Casimir bounds for spins 1/2 on a pair of edge-sharing tetrahedra

All 6 sites have spin s = 1/2. H = Σ J Sᵢ·Sⱼ over 11 bonds:
J = 1 on 1–2, 1–3, 1–4, 1–5, 1–6, 2–3, 2–4, 2–5, 2–6, 3–4, 5–6
Bound E₀, the lowest of its 64 energies, by splitting H into solvable pieces.

Bounds are rounded outwards (lower ones down, upper ones up). Gaps, the slack and its shares come from the printed numbers.

If H is a sum of pieces, E₀ is at least the sum of their lowest eigenvalues. S(A) sums the spins on the sites A, so S(A)² = Σ s(s+1) + 2Σ Sᵢ·Sⱼ. Two such spins of sizes a and b, coupled to c (written a ⊗ b → c), have S(A)·S(B) = [c(c+1) − a(a+1) − b(b+1)]/2. Images are under the 16 symmetries generated by (5 6), (3 4), (3 5)(4 6) and (1 2).

Minimizing each bond, E₀ ≥ −11×(1/2)×(1/2 + 1) = −8.25. That would need S₁·S(2…6) = −5×0.75 = −3.75, below its minimum −1.75.

A star is a site with some of its neighbours. A linear program shares the couplings among stars:
  0.5 S₁·S(2…6) ≥ −0.5×(1/2)×(5/2 + 1) = −0.875; likewise S₂·S(1,3,4,5,6)
  0.5 S₃·S(1,2,4) ≥ −0.5×(1/2)×(3/2 + 1) = −0.625; likewise S₄·S(1,2,3), S₅·S(1,2,6) and S₆·S(1,2,5)
Pairs in several pieces get their full J: 2×0.5 = 1 on 1–2, 1–3, 3–4 (and pairs equivalent by symmetry). So E₀ ≥ −2×0.875 − 4×0.625 = −4.25. No weights do better: ⟨Sᵢ·Sⱼ⟩ = −0.25 on 1–2; −0.375 on 1–3, 1–4, 1–5, 1–6, 2–3, 2–4, 2–5, 2–6; −0.5 on 3–4, 5–6 obeys all such inequalities at this energy. But it makes S(1,2,3,4)² = 3 + 2×(−0.25 − 4×0.375 − 0.5) = −1.5, below its minimum 0.

Adding triangles and tetrahedra:
  (1/4) S₁·S(3,4,5,6) ≥ −(1/4)×(1/2)×(2 + 1) = −3/8; likewise S₂·S(3,4,5,6)
  (1/4) S(1,2,3,4)² ≥ 0; likewise S(1,2,5,6)²
  (1/8) S(1,3,4)² ≥ (1/8)×(1/2)×(3/2) = 3/32; likewise S(1,5,6)², S(2,3,4)² and S(2,5,6)²
Pairs in several pieces get their full J: 2×1/2 = 1 on 1–2; 1/2 + 2×1/4 = 1 on 1–3, 3–4 (and pairs equivalent by symmetry). Subtract the squares' s(s+1) terms, (7/2)×(3/4) = 21/8. So E₀ ≥ −2×3/8 + 4×3/32 − 21/8 = −3. Bicliques such as S(1,2)·S(3,4,5,6) gain nothing.

S(A)², S(B)² and S(A)·S(B) commute, so mixed pieces are solvable too, bonded or not:
  0.8 S(1,2)·S(3,4,5,6) + 0.5 S(1,2)² + 0.2 S(3,4,5,6)² is least at 1 ⊗ 2 → 1: 0.8×(−3) + 0.5×2 + 0.2×6 = −0.2
  −0.4 S(3,4)·S(5,6) + 0.1 S(3,4)² + 0.1 S(5,6)² is least at 1 ⊗ 1 → 2: −0.4×1 + 0.1×2 + 0.1×2 = 0
  0.1 S(1,3,4)² ≥ 0.1×(1/2)×(3/2) = 0.075; likewise S(1,5,6)², S(2,3,4)² and S(2,5,6)²
Pairs in several pieces get their full J: 0.8 + 0.2 = 1 on 1–3; 0.4 + 3×0.2 = 1 on 3–4; 0.4 − 0.4 = 0 on 3–5 (and pairs equivalent by symmetry). Subtract the squares' s(s+1) terms, 3.4×0.75 = 2.55. So E₀ ≥ −0.2 + 4×0.075 − 2.55 = −2.45.

Any state's mean energy bounds E₀ from above. A collinear state with 3, 4, 5, 6 down frustrates 1–2, 3–4, 5–6 and gives −8×0.25 + 3×0.25 = −1.25. In a coupled state Sᵢ acts as gᵢS(A) (projection theorem), with g = 1 at first. Joining A to B adds the energy K times the product S(A)·S(B), where K = Σ J gᵢgⱼ over the bonds between them:
  S₁ with S₆, 1/2 ⊗ 1/2 → 0: product (0 − 0.75 − 0.75)/2 = −0.75, K = 1, energy −0.75.
  S₂ with S₅, 1/2 ⊗ 1/2 → 0: product (0 − 0.75 − 0.75)/2 = −0.75, K = 1, energy −0.75.
  S₃ with S₄, 1/2 ⊗ 1/2 → 0: product (0 − 0.75 − 0.75)/2 = −0.75, K = 1, energy −0.75.
So E₀ ≤ −3×0.75 = −2.25, with S = 0.

method | certified E₀ | relative gap to −2.2500
11 bonds | ≥ −8.2500 | 267%
+ 68 stars | ≥ −4.2500 | 89%
+ 10 triangles and tetrahedra | ≥ −3.0000 | 33%
+ 15 bicliques | ≥ −3.0000 | 33%
6 pieces as above | ≥ −2.4500 | 8.9%
SDP, ⟨O†O⟩ ≥ 0 for O linear in the spins (4 moments, <0.1 s) | ≥ −3.7501 | 67%
SDP, O quadratic (12 moments, <0.1 s) | ≥ −2.3114 | 2.7%
collinear | ≤ −1.2500 | 44%
coupled | ≤ −2.2500 | 0
diagonalization (blocks ≤ 9, <0.1 s) | −2.250001 to −2.249999 | <0.001%

Uncertified ⟨Sᵢ·Sⱼ⟩, averaged over images, in one of the degenerate ground states (coupled state in brackets): 0.250 (0.000) on 1–2, −0.250 (−0.188) on 1–3, −0.250 (−0.375) on 3–4. The last split's slack, −2.25 + 2.45 = 0.2, divides among its pieces by how far their means in that state (from unrounded correlations) exceed their minima:
piece | mean | minimum | share with images
−0.4 S(3,4)·S(5,6) + 0.1 S(3,4)² + 0.1 S(5,6)² | 0.20 | 0 | 100%
0.8 S(1,2)·S(3,4,5,6) + 0.5 S(1,2)² + 0.2 S(3,4,5,6)² | −0.2 | −0.2 | 0%
0.1 S(1,3,4)² | 0.075 | 0.075 | 0%